Weighted clusters for the SU(3) Heisenberg model on a five-coordinated tetragonal net, J = (1, 0.5, 0.3)

SU(3) spins, each with three colours, sit on an infinite five-coordinated tetragonal net. Its 3D cell has four sites (A1 to A4), and A1(1,0,0) is A1 shifted by (1,0,0) cells. Each cell's ten bonds form three symmetry classes:
class 1, J₁ = 1: A1–A1(1,0,0), A2–A2(0,1,0), A3–A3(0,1,0), A4–A4(1,0,0) (making chains)
class 2, J₂ = 0.5: A1–A2, A1–A3(−1,−1,−1), A2–A4(−1,−1,1), A3–A4 (making chains)
class 3, J₃ = 0.3: A1–A4(−2,0,0), A2–A3 (making dimers)
H = Σ J Pᵢⱼ counts each bond once. Pᵢⱼ swaps two sites' colours. Bound the ground-state energy per site, e.

Bounds are rounded outwards (lower ones down, upper ones up). Unless stated otherwise, gaps and percentages come from the printed numbers.

Let p₁, p₂, p₃ be the means of ⟨P⟩ over each class. Then e = p₁ + 0.5 p₂ + 0.15 p₃. The contents of Young diagrams with at most three rows show 2p₁ + p₃ ≥ −2 on a three-arm star (A1, A1(1,0,0), A1(−1,0,0), A4(−2,0,0)), 2p₁ + p₂ ≥ −2 on a three-arm star (A1, A2, A1(1,0,0), A1(−1,0,0)) and 2p₁ + 2p₂ ≥ −2 on a four-arm star (A1, A2, A1(1,0,0), A1(−1,0,0), A3(−1,−1,−1)). Multiplying by 0.15, 0.2 and 0.15 and summing gives e ≥ −1.0000.

Any state bounds e from above. These repeat a unit along the given cell vectors, perhaps with commuting or disjoint gates on top, so that interval arithmetic can evaluate them on the infinite lattice.
optimized unit | repeated by | e ≤
eight unentangled spins | (1,1,0) (1,0,−1) (1,−1,0) | 10⁻⁶
two 9-site and one 6-site cluster | (1,1,1) (1,1,−1) (1,−2,0) | −0.4115
two 9-site and one 6-site cluster joined by six 3-site gates | (2,−1,0) (1,1,1) (1,1,−1) | −0.4870

For Anderson's cluster bound, spread one cell's total couplings, 4 for p₁, 2 for p₂ and 0.6 for p₃, over the matching terms in a cluster, to make an operator W. Averaged over its symmetry copies, ⟨W⟩ = 4e in the ground state, so e ≥ λ/4 for its lowest eigenvalue λ. The weights can be tuned, and other terms added with weights that cancel over equivalent places, since neither changes that average. These are five of 38 clusters tried with tuned weights, each the best trade-off of bound and simplicity in its size range, except III, picked as a weaker contrast:
I, A1 with four of its five neighbours and one further site: A1, A4(−2,0,0), A1(−1,0,0), A1(1,0,0), A2, A4(−1,0,0)
II, A1 with its five neighbours and two further sites: A1, A4(−2,0,0), A1(−1,0,0), A1(1,0,0), A2, A3(−1,−1,−1), A4(−1,0,0), A2(−1,0,0)
III, a square with four of its twelve neighbours: A1, A1(1,0,0), A4(−1,0,0), A4(−2,0,0), A2, A3(−1,0,0), A2(0,1,−1), A3(−1,−1,−1)
IV, A1 with its five neighbours and three further sites: A1, A4(−2,0,0), A1(−1,0,0), A1(1,0,0), A2, A3(−1,−1,−1), A4(−1,0,0), A4(−3,0,0), A3(0,−1,−1)
V, A1 with its five neighbours and five further sites: A1, A4(−2,0,0), A1(−1,0,0), A1(1,0,0), A2, A3(−1,−1,−1), A4(−1,0,0), A4(−3,0,0), A2(−1,0,0), A3(−1,0,−1), A2(0,−1,0)

The table has certified lower bounds on e, with the number of free weights in brackets. The gap is from a row's best bound to the best trial state's energy, relative to 1.0370, that state's depth below the infinite-temperature energy 0.55.
cluster | sites | bonds by class | equal weights | tuned weights | added pair terms | added three-site terms | gap | seconds
I | 6 | 3+1+2 | −1.1845 | −0.9731 (3) | −0.9721 (4) | −0.9663 (8) | 46% | 0.2
II | 8 | 3+3+2 | −0.9954 | −0.8848 (5) | −0.8803 (9) | −0.8745 (16) | 37% | 0.6
III | 8 | 2+4+2 | −1.2105 | −1.2105 (1) | none free | none free | 70% | 0.2
IV | 9 | 4+3+3 | −1.0387 | −0.8798 (7) | −0.8792 (13) | −0.8752 (31) | 37% | 2
V | 11 | 6+3+3 | −1.0507 | −0.8758 (9) | −0.8728 (22) | not run | 37% | 11
On V, tuned weights close 31% of the gap from −1.0507 and added pair terms 0.53%. The 6 sites of I beat the 8 of III by 0.2442.

Number the sites of IV from 1 to 9. Each row's terms share its weight evenly.
for | terms | equal weight | mean in a ground state of that W | tuned weight
p₁ | 1–3 | 1 | −0.893 | 1.71
p₁ | 1–4 | 1 | −0.286 | 2.18
p₁ | 2–7 | 1 | −0.987 | 0.06
p₁ | 2–8 | 1 | −0.988 | 0.05
p₂ | 1–5 | 2/3 | −0.390 | 0.85
p₂ | 1–6 | 2/3 | −0.390 | 0.85
p₂ | 4–9 | 2/3 | −0.897 | 0.3
p₃ | 1–2 | 0.2 | 0.258 | 0.39
p₃ | 3–8 | 0.2 | 0.162 | 0.07
p₃ | 4–7 | 0.2 | 0.161 | 0.14
Equal weights let p₁ be −0.988 on 2–8 but −0.286 on the equivalent 1–4. Tuning gives these two terms the weights 0.050 and 2.2, and both means become −0.894 in a mixture of the tuned W's lowest states. For the Young diagrams [4,3,2], [5,2,2], [4,4,1], [5,3,1], [6,2,1], W's lowest levels are −3.5195, −3.5185, −3.4848, −3.4842, −3.4505, and no other sector goes below the least of them. With these rounded weights, interval Cholesky factorization proves W ≥ −3.5195, so e ≥ −0.8799. The table's −0.8798 comes from a separate certificate, with the weights tuned to seven decimals.

That optimum still tells apart operators that the lattice makes equivalent. Added terms equalize the sets (a) and (b) in turn, each the best of up to four tried, using two of the six further free weights.
set | added terms | mean just before its turn | weight
(a) | P on 2–6 | 0.648 | 0.01
(a) | P on 7–9 | 0.395 | −0.01
(b) | P on 1–7 | 0.412 | 0.07
(b) | P on 2–3 | 0.381 | −0.07
The ten earlier weights are now 1.72, 2.19, 0.06, 0.03, 0.84, 0.85, 0.31, 0.39, 0.02, 0.19. With this rounding, W ≥ −3.5173, so e ≥ −0.8794, a gain of 0.0005. With unrounded weights, the two steps bring 49% and 51% of the gain. The table's −0.8792 comes from a separate certificate, with all 13 free weights tuned to seven decimals.

The best lower bound is the table's entry for V with added pair terms, whose certificate isn't printed. So −0.8728 ≤ e ≤ −0.4870, which is 0.4870 to 0.8728 below the unentangled state's 0.
uncertified mean | optimum of cluster V | best trial state | difference × coefficient in e
p₁ | −0.8974 | −0.6411 | 0.2563
p₂ | −0.0030 | 0.2391 | 0.1211
p₃ | 0.1747 | 0.2294 | 0.0082
The last column adds up to 0.3856, which differs from cluster V's gap of 0.3858 owing to rounding.

Retuning cluster IV, without added terms, at other values of J₃ gives these bounds, beside its uncertified means:
J₃ | e ≥ | p₁ | p₂ | p₃
−0.3 | −0.9822 | −0.89 | −0.03 | 0.53
−0.1 | −0.9340 | −0.91 | −0.01 | 0.43
0.1 | −0.9002 | −0.91 | −0.003 | 0.25
0.5 | −0.8682 | −0.87 | −0.04 | 0.07
0.7 | −0.8651 | −0.83 | −0.06 | −0.01
1.1 | −0.8843 | −0.73 | −0.12 | −0.18
Used as a trial state at another J₃, the original ground state has energy e + (0.5 p₃)(J₃ − 0.3), which can't be below that row's bound. Since e ≤ −0.4870, J₃ = 1.1 gives p₃ ≥ (−0.8843 + 0.4870)/0.4 ≥ −0.994.